Casimir inequalities for the spin-2 Heisenberg sawtooth chain

Each cell n ∈ ℤ has spins aₙ and bₙ of length 2 (ħ = 1), and

H = Σₙ [aₙ·bₙ + bₙ·aₙ₊₁ + aₙ·aₙ₊₁].

Bound the ground-state energy per cell, e, in exact rationals by adding angular momenta.

Bounds and percentage ranges are rounded outwards (lower ends down, upper ends up), but a fraction's decimal after ≈ is rounded to the nearest. The gap and percentages come from the printed bounds.

Averaged over n, let x = ⟨aₙ·bₙ + bₙ·aₙ₊₁⟩/2 and y = ⟨aₙ·aₙ₊₁⟩, so that e = 2x + y. A block here is two groups of spins, with one coupling inside each and one between them. The pairs in a group of total length A add up to [A(A + 1) − Σs(s + 1)]/2, and groups of lengths A ≥ B have a scalar product in [−B(A + 1), AB]. A block's lowest level, averaged over its images under the lattice's symmetries, is a linear inequality on the means, and a linear program combines these.

Single bonds give x ≥ −6 and y ≥ −6, so e ≥ −12 − 6 = −18.

Blocks of three spins:
- (a₁ + b₁ + a₂)² ≥ 0 puts its three pairs' sum at or above (0 − 3×6)/2, so 2x + y ≥ −9 (the last optimum had −18).
Then e = (2x + y) ≥ −9. An optimal point is x = −3, y = −3. Such blocks of four, five or six gain nothing in x and y alone.

Bring in the uncoupled p = ⟨bₙ·bₙ₊₁⟩, q = ⟨aₙ·bₙ₊₁ + bₙ·aₙ₊₂⟩/2 and r = ⟨aₙ·aₙ₊₂⟩, which must cancel in the end:
- With a₁ + a₂ of length 0, 1, 2, 3 or 4, 3 b₁·(a₁ + a₂) + 2 a₁·a₂ is at least −12, −19, −24, −24 or −22, so 3x + y ≥ −12.
- With a₁ + b₁ + b₂ + a₃ of length 0, 1, 2, 3, 4, 5, 6, 7 or 8, 2 a₂·(a₁ + b₁ + b₂ + a₃) + a₁·b₁ + a₁·b₂ + a₁·a₃ + b₁·b₂ + b₁·a₃ + b₂·a₃ is at least −12, −17, −21, −22, −22, −21, −19, −16 or −12, so 6x + 4y + p + 2q + r ≥ −22.
- Of the 25 choices of length for a₁ + b₁ and b₂ + a₃, −5 (a₁ + b₁)·(b₂ + a₃) + 3 a₁·b₁ + 5 b₂·a₃ is least at (0, 0), (4, 3) and (4, 4), the first giving 0 − 18 − 30 = −48, so 8x − 5p − 10q − 5r ≥ −48.
Then e = (1/11)(3x + y) + (5/22)(6x + 4y + p + 2q + r) + (1/22)(8x − 5p − 10q − 5r) ≥ −12/11 − 5 − 24/11 = −91/11 ≈ −8.2727. An optimal point is x = −41/11, y = −9/11, p = 4/11, q = 32/11, r = −28/11.

All two-group blocks of up to six among seven consecutive spins (ordered a₁, b₁, a₂, …), with 9 unknowns, stay at −91/11. The uncoupled p, q and r were picked with hindsight, by trying subsets of the means in this program's certificate.

From above, take products of blocks in which two groups at full length are coupled to their least total spin. The projection theorem gives the moments, and a bond between blocks has their product. Periods of 1, 2, 3 and 4 cells were searched.
- Single spins, repeated every cell: point a₁ up and b₁ down. Then x = −4 and y = 4, so e ≤ −4.
- Pairs, repeated every cell: couple a₁ with b₁ to a singlet, so that ⟨a₁·b₁⟩ = −6. Then x = (−6 + 0)/2 = −3 and y = 0, so e ≤ −6.
- Up to five spins: nothing lower was found.

Numerically, locally translation-invariant density matrices on 5 spins certify e ≥ −7.682 (1 s for the best cluster tried), and a matrix-product state of bond dimension 32 certifies e ≤ −7.563 (5 s). The gap between the rational bounds −91/11 and −6 is 2.273, about 30% of |e| ≈ 7.563. By the numerical bounds, the rational lower bound's own error is 25 to 32% of that gap.

The matrix-product state has x = −2.996, y = −1.571, p = 0.582, q = 1.335 and r = −0.038 (uncertified). Its excess over −91/11 is the sum of each inequality's slack times its multiplier:

inequality | slack | multiplier | product
3x + y ≥ −12 | 1.441 | 1/11 | 0.131
6x + 4y + p + 2q + r ≥ −22 | 0.954 | 5/22 | 0.217
8x − 5p − 10q − 5r ≥ −48 | 7.962 | 1/22 | 0.362

These products, from the rounded means, add up to 0.710.

With coupling J on the y bonds, e = 2x + Jy. Keep to coupled pairs. Other blocks then matter too:
- b₁·(a₁ + a₂) ≥ −2×(4 + 1), so x ≥ −5.
- With a₁ + a₂ of length 0, 1, 2, 3 or 4, 2 b₁·(a₁ + a₂) + a₁·a₂ is at least −6, −11, −15, −16 or −16, so 4x + y ≥ −16.
- With a₁ + a₂ of length 0, 1, 2, 3 or 4, 2 b₁·(a₁ + a₂) + 3 a₁·a₂ is at least −18, −21, −21, −16 or −8, so 4x + 3y ≥ −21.
- a₂·(a₁ + a₃) ≥ −2×(4 + 1), so y ≥ −5.

J | optimal x, y | e ≥
0 to 1/2 | −5, 4 | −10 + 4J
1/2 to 2/3 | −4, 0 | −8
2/3 to 3/2 | −3, −3 | −6 − 3J
3/2 to 4 | −3/2, −5 | −3 − 5J